Two qubits with XY exchange, and two modes with rotating-wave coupling

With Pauli matrices X, Y, Z and untruncated oscillators a and b, in units of a's quantum,
H = 0.5(Z₁ + Z₂) + 0.25(X₁X₂ + Y₁Y₂) + a†a + 0.5b†b + [(0.5(X₁ − X₂) − 0.5i(Y₁ − Y₂))a† + h.c.] + [(0.5X₂ − 0.5iY₂)b† + h.c.].
Bound the ground energy E from below, by sums of squares and by constraints on the ground state's moments.

Bounds are rounded outwards (lower ones down, upper ones up). Gaps and percentages come from the printed numbers, unless stated otherwise.

H is real and commutes with Z₁Z₂(−1)^(a†a + b†b). A Ritz state with up to 2 quanta gives E ≤ −2.19409, which is S ≈ 1.19 below the uncoupled level at −1.000. Dropping the squares A†A with A = 0.5(X₁ − X₂) − 0.5i(Y₁ − Y₂) + a and 0.5A†A with A = X₂ − iY₂ + b leaves −2 − Z₂ + 0.75(X₁X₂ + Y₁Y₂), so E ≥ −3.8028, a gap of 1.4 S.

Any other squares A†A may be dropped too, if what remains acts on the qubits alone. Letting A combine a, a†, b, b† and qubit operators of the same symmetry gives −2.6303, closing 73% of that gap. Further terms in A, the best pair first, with the runners-up in brackets:
Z₂b and Z₂b†: −2.3829, 88% closed (in their place, the pair with Z₂a would reach about −2.4060 and that with Z₁Z₂a −2.4914).
Z₂a and Z₂a†: −2.2423, 97% closed (in their place, the pair with Z₁a would reach about −2.3073 and that with Z₁Z₂a −2.3204).
Z₁a and Z₁a†: −2.2227, 98% closed (in their place, the pair with Z₁Z₂a would reach about −2.2227 and that with Z₁b −2.2259).
Z₁b and Z₁b†: −2.2140, 99% closed (in their place, the pair with Z₁Z₂b would reach about −2.2147 and that with iX₁Y₂b −2.2193).

Pruned and rounded, such a certificate is H = R + Σ Qᵢⱼvᵢ†vⱼ, with Q positive semidefinite and given by its lower triangle:
v = (X₁, X₂, iY₂, X₁Z₂, iY₁Z₂, a, a†, b, b†, Z₂a, Z₂a†),
Q = [0.07; −0.003, 0.695; −0.053, −0.167, 0.605; 0.04, 0.245, 0.014, 0.348; −0.115, 0.011, 0.148, −0.266, 0.415; 0.06, −0.057, −0.048, −0.059, −0.032, 0.084; 0.025, −0.068, −0.092, −0.048, −0.032, 0.037, 0.035; 0.025, 0.329, −0.356, −0.066, 0.076, 0.052, 0.035, 0.393; −0.025, 0.171, 0.144, 0.066, 0.076, −0.035, −0.052, 0, 0.107; 0.114, 0.357, −0.286, 0.477, −0.504, −0.027, −0.004, 0.06, −0.007, 0.837; −0.007, −0.099, −0.089, −0.062, −0.004, 0.004, 0.027, 0.007, −0.06, −0.037, 0.044].
Expanding reproduces H's terms with oscillators, for example:
X₁a: 0.06 + 0.025 + 0.477 − 0.062 = 0.5
iY₁a: 0.504 − 0.004 = 0.5
X₂a: −0.057 − 0.068 − 0.286 − 0.089 = −0.5
iY₂a: −0.357 − 0.099 + 0.048 − 0.092 = −0.5
X₂b: 0.329 + 0.171 = 0.5
iY₂b: 0.356 + 0.144 = 0.5
a†a: 0.084 + 0.035 + 0.837 + 0.044 = 1
b†b: 0.393 + 0.107 = 0.5
X₁b: 0.025 − 0.025 = 0
X₁Z₂a: 0.114 − 0.007 − 0.059 − 0.048 = 0
What remains is R = −2.319 − 0.032(Z₁ − Z₂) + 0.228(X₁X₂ + Y₁Y₂) − 0.23Z₁Z₂, whose lowest eigenvalue gives E ≥ −2.55. This short version closes 78% of the first gap.

Allowing every A that is linear in the oscillators is the same as minimizing ⟨H⟩ over moments of degree 2 with all ⟨A†A⟩ ≥ 0, and gives −2.2073. An eigenstate also has ⟨[H, O]⟩ = 0, which that optimum violates. Of the most violated cases, these four gain most, with shares from unrounded bounds:
[H, iY₂b] = −0.5 − 0.5Z₂ + X₂b − 0.5iY₂b − 0.5X₁Z₂b + Z₂ab + Z₂a†b − Z₂b² − Z₂b†b has the mean −0.0090. Imposed alone, it closes under 1% of what is left.
[H, X₂b] = −0.5 − 0.5Z₂ − 0.5X₂b + iY₂b − 0.5iY₁Z₂b − Z₂ab + Z₂a†b + Z₂b² − Z₂b†b has the mean −0.0090. Imposed alone, it closes under 1% of what is left.
[H, iY₂a] = 0.5 + 0.5Z₂ − 0.5iX₁Y₂ − 0.5Y₁Y₂ + X₂a − iY₂a − 0.5X₁Z₂a + Z₂a² + Z₂a†a − Z₂ab − Z₂b†a has the mean −0.0068. Imposed alone, it closes under 1% of what is left.
[H, X₂a] = 0.5 + 0.5Z₂ − 0.5X₁X₂ + 0.5iY₁X₂ − X₂a + iY₂a − 0.5iY₁Z₂a − Z₂a² + Z₂a†a + Z₂ab − Z₂b†a has the mean −0.0068. Imposed alone, it closes under 1% of what is left.
A ground state has ⟨O†[H, O]⟩ ≥ 0 as well, since O cannot lower its energy. The cases that limit the fourth moments are
O = a²: ⟨X₁a†²a − X₂a†²a − i(Y₁a†²a − Y₂a†²a) + 2a†²a²⟩ ≤ 0.
O = ab: ⟨0.5(X₂a†b†a + X₁a†b†b − X₂a†b†b) − 0.5i(Y₂a†b†a + Y₁a†b†b − Y₂a†b†b) + 1.5a†b†ab⟩ ≤ 0.
O = b²: ⟨X₂b†²b − iY₂b†²b + b†²b²⟩ ≤ 0.

In the table O runs over the products whose commutator fits the degree, and ⟨Oᵢ†[H, Oⱼ]⟩ is a positive matrix.
constraints | moments | lower bound | gap/S | time
degree 2: squares | 65 | −2.2073 | 0.011 | 10 ms
and [H, O] | 65 | −2.2062 | 0.010 | 10 ms
and O†[H, O] | 65 | −2.2062 | 0.010 | 30 ms
degree 4: squares alone | 291 | −2.2073 | 0.011 | 0.2 s
and O†[H, O] for O = a², ab, b² | 291 | −2.2066 | 0.011 | 0.1 s
and [H, O] | 291 | −2.2062 | 0.010 | 0.2 s
and O†[H, O] | 291 | −2.1958* | 0.0014 | 0.5 s
*Proved, but the solver was too inaccurate to tell whether these constraints give more.
Squares of degree 4 alone gain nothing, as their quartic terms cannot cancel. The solver's residuals are bounded with the ground state's ‖aᵏψ‖ ≤ 2ᵏ and ‖bᵏψ‖ ≤ 2ᵏ, which follow from taking those powers for O. Maximizing ⟨H⟩ under the last row's constraints gives E ≤ −2.172 with no trial state.

With ⟨H⟩ held below the Ritz bound, the sixth row encloses these moments of the equal mixture of ground states:
moment | first row's optimum (uncertified) | proved
⟨Z₁⟩ | −0.252 | [−0.30, −0.22]
⟨Z₂⟩ | −0.118 | [−0.14, −0.10]
⟨X₁X₂⟩ | −0.523 | [−0.61, −0.44]
⟨Y₁Y₂⟩ | −0.523 | [−0.61, −0.44]
⟨X₁a⟩ | −0.505 | [−0.59, −0.41]
⟨iY₁a⟩ | −0.505 | [−0.59, −0.41]
⟨X₂a⟩ | 0.507 | [0.41, 0.60]
⟨iY₂a⟩ | 0.507 | [0.41, 0.60]
⟨X₂b⟩ | −0.469 | [−0.59, −0.36]